6 repelling beads joined by 11 springs

Classical beads a to f move in three dimensions. Each of the springs ab, ad, ae, af, bc, bd, be, cd, ce, de, ef has the energy r²/2, and each of the 15 pairs of beads adds 1/r, r being their distance. Springs can cross. Enclose the lowest energy E₀.

Bounds are rounded outwards (lower ones down, upper ones up), the best c down, and energies in other dimensions up. Gaps come from the printed bounds.

For any w > 0, 1/r ≥ m(w) − wr²/2 with m = (3/2)w^(1/3), and equality at w = 1/r³. Giving each pair a weight w leaves Σ m(w) plus a quadratic form in the positions, with the matrix Ω = L − L(w), where L is the springs' graph Laplacian and L(w) that of the weights. So Ω ⪰ 0 proves E₀ ≥ Σ m(w).

Equal weights. The degrees are 4, 4, 3, 4, 5, 2, and det(λ − L) = λ(λ − 5)(λ − 6)(λ³ − 11λ² + 37λ − 37). Its lowest nonzero root, 1.8299, must cover the eigenvalue 6w of L(w), so w = 0.3049 (rounded down) and E₀ ≥ 15.14.

Paths. There are 11, 4 pairs at graph distances D = 1, 2. Try w = c/D³. By Cauchy–Schwarz a pair's r² is at most D times the sum of r² along a shortest path, so it loads each spring there by c/D², shared equally among such paths. The loads, divided by c, are
ef: 1 + 2/4 = 1.5
ce: 1 + (4/3)/4 = 1.3333
af: 1 + 1/4 = 1.25
ab ad: 1 + (5/6)/4 = 1.2083
be de: 1 + (1/2)/4 = 1.125
ae bc cd: 1 + (1/3)/4 = 1.0833
bd: 1
Loads up to 1 keep Ω ⪰ 0, so c ≈ 0.6667. The unrounded c gives m ≈ 1.3104, 0.6552 and E₀ ≥ 17.03. Testing Ω directly allows c = 0.7782, for 17.93.

Free weights. E is convex in the Gram matrix of the beads, so its minimum in 5 dimensions is easy to find, and its unrounded distances give the best w, here rounded down.
pairs | D | r | w | m
ab ad | 1 | 1.108 | 0.734 | 1.35308
ae | 1 | 0.956 | 1.14 | 1.56697
af | 1 | 1.101 | 0.748 | 1.36163
bc cd | 1 | 1.038 | 0.893 | 1.44447
bd | 1 | 0.954 | 1.15 | 1.57153
be de | 1 | 1.025 | 0.927 | 1.46257
ce | 1 | 1.127 | 0.697 | 1.32995
ef | 1 | 1.190 | 0.593 | 1.26021
ac | 2 | 1.783 | 0.176 | 0.84061
bf df | 2 | 1.929 | 0.139 | 0.77702
cf | 2 | 2.317 | 0.0803 | 0.64714
Ω has the diagonal 0.468, 0.157, 0.261, 0.157, 0.716, 0.301, and exact elimination finds only the positive pivots 0.468, 0.006, 0.186, 0.005, 0.005. So E₀ ≥ 18.6523. Weights of 14 digits (<0.01 s) give 18.660086, and with the best of 150 descents in 3D,
18.660086 ≤ E₀ ≤ 18.660087.

Relative to the upper bound, the gap is 19% with equal weights, 8.7% with paths, 3.9% with the best c and under 0.0001% with free weights. The relaxed optimum spans 3 dimensions (numerically), with Σx² = 3.44, 0.847, 0.455 along its principal axes. The best energies found in 1D (21.1732) and in 2D (19.1784) obey the same bound.